Casimir bounds for a Heisenberg magnet on an infinite comb

Site i has spin sᵢ and spin vector Sᵢ (ħ = 1). H is the sum of h over all shifts of the site numbers by multiples of 2. Enclose the ground-state energy per cell, e₀, for
  (a) h = S₁·S₂ + 2S₁·S₃, with all spins 3/2
  (b) h = 2S₁·S₂ + S₁·S₃, with all spins 3/2
  (c) h = S₁·S₂ + S₁·S₃, with spin 1/2 on site 1; 3/2 on site 2
  (d) h = 2S₁·S₂ + S₁·S₃, with all spins 1/2

(a) Giving each term its own lowest eigenvalue, e₀ ≥ −45/4. Larger blocks can do better, and the addition of angular momenta solves some of them. Translates of a term count as the same term.

If the spins of two groups of sites add up to p ≥ q, the scalar product of their spin vectors is at least −q(p + 1). Allowing stars (a site with some of its neighbours), write h as the sum of the left sides in
  S₃·(S₁ + S₄ + S₅) ≥ −(3/2)·(11/2) = −33/4
The shared terms add up: 1·2 = 2 for S₁·S₃. So e₀ ≥ −33/4 = −8.25.

For an upper bound, take the state, repeated every four sites, with
  S₁ᶻ = S₄ᶻ = −3/2, S₂ᶻ = S₃ᶻ = 3/2
A bond between separate factors of the state gives ⟨Sᵢᶻ⟩⟨Sⱼᶻ⟩. Two cells give e₀ ≤ [(−3/2)·(3/2) + 2·(−3/2)·(3/2) + (3/2)·(−3/2) + 2·(3/2)·(−3/2)]/2 = −27/4 = −6.75.

Hence −8.25 ≤ e₀ ≤ −6.75, a gap of 22% of the trial energy's depth below the spectrum's mean (at 0). A ring of 6 sites, which the trial state does not fit, gives −6.035 (uncertified).

(b) Term by term, e₀ ≥ −45/4.

Allowing stars, write h as the sum of the left sides in
  (3/2)S₁·S₂ ≥ −(3/2)·(3/2)·(5/2) = −45/8
  (1/2)S₃·(S₁ + S₄ + S₅) ≥ −(1/2)·(3/2)·(11/2) = −33/8
Here 3/2 + 1/2 = 2 for S₁·S₂; (1/2)·2 = 1 for S₁·S₃. So e₀ ≥ −39/4 = −9.75.

For an upper bound, take the state, repeated every two sites, with
  the singlet S₁·S₂ = −15/4
This gives ⟨h⟩ = 2·(−15/4) = −15/2 = −7.5.

Hence −9.75 ≤ e₀ ≤ −7.5, a gap of 30% of the trial energy's depth below the spectrum's mean (at 0). A ring of 6 sites gives −8.168 (uncertified).

(c) Term by term, e₀ ≥ −2.

Allowing stars, write h as the sum of the left sides in
  (1/2)S₁·S₂ ≥ −(1/2)·(1/2)·(5/2) = −5/8
  (1/2)S₃·(S₁ + S₄ + S₅) ≥ −(1/2)·(1/2)·(7/2) = −7/8
Here 1/2 + 1/2 = 1 for S₁·S₂; (1/2)·2 = 1 for S₁·S₃. So e₀ ≥ −3/2 = −1.5.

For an upper bound, take the state, repeated every four sites, with
  S₂ and S₁ coupled to spin 1 down, with scalar product −5/4 and ⟨S₁ᶻ⟩ = 1/4, ⟨S₂ᶻ⟩ = −5/4
  S₄ and S₃ coupled to spin 1 up, with scalar product −5/4 and ⟨S₃ᶻ⟩ = −1/4, ⟨S₄ᶻ⟩ = 5/4
The moments follow from a rule: if spins p and q are coupled to total spin S with Sᶻ = S, the first has the mean z component [S(S+1) + p(p+1) − q(q+1)]/(2S + 2). Two cells give e₀ ≤ [−5/4 + (1/4)·(−1/4) − 5/4 + (−1/4)·(1/4)]/2 = −21/16 = −1.3125.

Hence −1.5 ≤ e₀ ≤ −1.3125, a gap of 14% of the trial energy's depth below the spectrum's mean (at 0). A ring of 8 sites gives −1.414.

(d) Term by term, e₀ ≥ −9/4.

Allowing stars, write h as the sum of the left sides in
  (3/2)S₁·S₂ ≥ −(3/2)·(1/2)·(3/2) = −9/8
  (1/2)S₃·(S₁ + S₄ + S₅) ≥ −5/8
Here 3/2 + 1/2 = 2 for S₁·S₂; (1/2)·2 = 1 for S₁·S₃. So e₀ ≥ −7/4 = −1.75.

For an upper bound, take the state, repeated every two sites, with
  the singlet S₁·S₂ = −3/4
This gives ⟨h⟩ = 2·(−3/4) = −3/2 = −1.5.

Hence −1.75 ≤ e₀ ≤ −1.5, a gap of 17% of the trial energy's depth below the spectrum's mean (at 0). A ring of 12 sites gives −1.552.